Barta and Temple with polynomials for a linear-plus-quadratic potential in a ball

(a) A particle in the unit ball, with ψ = 0 on the boundary, has H = −∇² + V with V = 12r + 2r² (ħ²/2m = 1). E₀ is its lowest energy. Enclose E₀.
(b) As in (a), with V = 12r + 4r².

Bounds are rounded outwards (lower ones down, upper ones up), the second level without V is rounded down, and energy variances are rounded up. Gaps and percentages come from the rounded numbers as printed.

(a) The ground state has no node, so work among radial states. Here ∇²ψ = ψ″ + 2ψ′/r, with weight r².

If ψ > 0 inside, Barta's inequality gives E₀ ≥ inf U, where U = Hψ/ψ.

For ψ = (1 − r)(1 − r/2) = 1 − 3r/2 + r²/2, Hψ = 3/r − 3 + 12r − 16r² + 3r³ + r⁴, and
  r(2 − r)(U − 43/3) = 6 − 86r/3 + 115r²/3 − 8r³ − 2r⁴ = (r − 1/2)²[(1 − r)(12 + 2r) + 5/6] + 16(r − 5/12)² + 1/72 ≥ 0
so E₀ ≥ 43/3 > 14.333.

Without V the second level of this sector is 4π² > 39. As
  V = 12r + 2r² ≥ 0
H's second level is E₁ ≥ 39 = ρ. If E₁ ≥ ρ, then (H − E₀)(H − ρ) ≥ 0, so a state of mean energy η < ρ and variance σ² gives Temple's bounds η − σ²/(ρ − η) ≤ E₀ ≤ η.

For ψ = 1 − r/4 − 7r²/4 + r³, (H − 16)ψ = 1/(2r) − 11/2 + 4r + 27r² − 75r³/2 + 17r⁴/2 + 2r⁵. Averaging over the normalized measure, ⟨rⁿ⟩ = 3/(n + 3). Then
  ‖ψ‖² = ⟨1 − r/2 − 55r²/16 + 23r³/8 + 41r⁴/16 − 7r⁵/2 + r⁶⟩ = 1 − 3/8 − 33/16 + 23/16 + 123/112 − 21/16 + 1/3 = 5/42
  (ψ, (H − 16)ψ) = ⟨1/(2r) − 45/8 + 9r/2 + 289r²/8 − 227r³/4 − 203r⁴/8 + 185r⁵/2 − 423r⁶/8 + 5r⁷ + 2r⁸⟩ = 3/4 − 45/8 + 27/8 + 867/40 − 227/8 − 87/8 + 555/16 − 141/8 + 3/2 + 6/11 = 29/880
  ‖(H − 16)ψ‖² = ⟨1/(4r²) − 11/(2r) + 137/4 − 17r − 637r²/2 + 637r³ + 675r⁴/2 − 1979r⁵ + 7525r⁶/4 − 1059r⁷/2 − 311r⁸/4 + 34r⁹ + 4r¹⁰⟩ = 3/4 − 33/4 + 137/4 − 51/4 − 1911/10 + 637/2 + 2025/14 − 5937/8 + 7525/12 − 3177/20 − 933/44 + 17/2 + 12/13 = 44411/120120
so η = 16 + (29/880)/(5/42) = 35809/2200 and σ² = (44411/120120)/(5/42) − (609/2200)² < 3.03. Thus E₀ ≥ 35809/2200 − 3.03/(39 − 35809/2200) > 16.143.

So 16.143 ≤ E₀ ≤ 16.277, a gap of 1.3% of the kinetic energy (10.1). Numerically (uncertified) E₀ ≈ 16.2217. On the same scale the lower bounds 14.333 and 16.143 miss it by 19% and 0.78%, and the upper by 0.55%.

(b) For ψ = (1 − r)(1 − r/2) = 1 − 3r/2 + r²/2, Hψ = 3/r − 3 + 12r − 14r² + 2r⁴, and
  r(2 − r)(U − 44/3) = 6 − 88r/3 + 116r²/3 − 4r³ − 4r⁴ = (r − 1/2)²[(1 − r)(12 + 4r) + 8/9] + (169/9)(r − 5/13)² ≥ 0
so E₀ ≥ 44/3 > 14.666.

As
  V = 12r + 4r² ≥ 0
H's second level is E₁ ≥ 39 = ρ.

For ψ = 1 − 7r²/3 + 4r³/3, (H − 17)ψ = −3 − 4r + 131r²/3 − 152r³/3 + 20r⁴/3 + 16r⁵/3. Averaging over the normalized measure, ⟨rⁿ⟩ = 3/(n + 3). Then
  ‖ψ‖² = ⟨1 − 14r²/3 + 8r³/3 + 49r⁴/9 − 56r⁵/9 + 16r⁶/9⟩ = 1 − 14/5 + 4/3 + 7/3 − 7/3 + 16/27 = 17/135
  (ψ, (H − 17)ψ) = ⟨−3 − 4r + 152r²/3 − 136r³/3 − 905r⁴/9 + 1636r⁵/9 − 748r⁶/9 − 32r⁷/9 + 64r⁸/9⟩ = −3 − 3 + 152/5 − 68/3 − 905/21 + 409/6 − 748/27 − 16/15 + 64/33 = −109/4158
  ‖(H − 17)ψ‖² = ⟨9 + 24r − 246r² − 136r³/3 + 20449r⁴/9 − 40592r⁵/9 + 9320r⁶/3 − 1888r⁷/9 − 496r⁸ + 640r⁹/9 + 256r¹⁰/9⟩ = 9 + 18 − 738/5 − 68/3 + 20449/21 − 5074/3 + 9320/9 − 944/15 − 1488/11 + 160/9 + 256/39 = 12812/15015
so η = 17 + (−109/4158)/(17/135) = 43961/2618 and σ² = (12812/15015)/(17/135) − (545/2618)² < 6.74. Thus E₀ ≥ 43961/2618 − 6.74/(39 − 43961/2618) > 16.488.

So 16.488 ≤ E₀ ≤ 16.792, a gap of 3.0% of the kinetic energy (10.1). Numerically (uncertified) E₀ ≈ 16.7232. On the same scale the lower bounds 14.666 and 16.488 miss it by 20% and 2.3%, and the upper by 0.68%.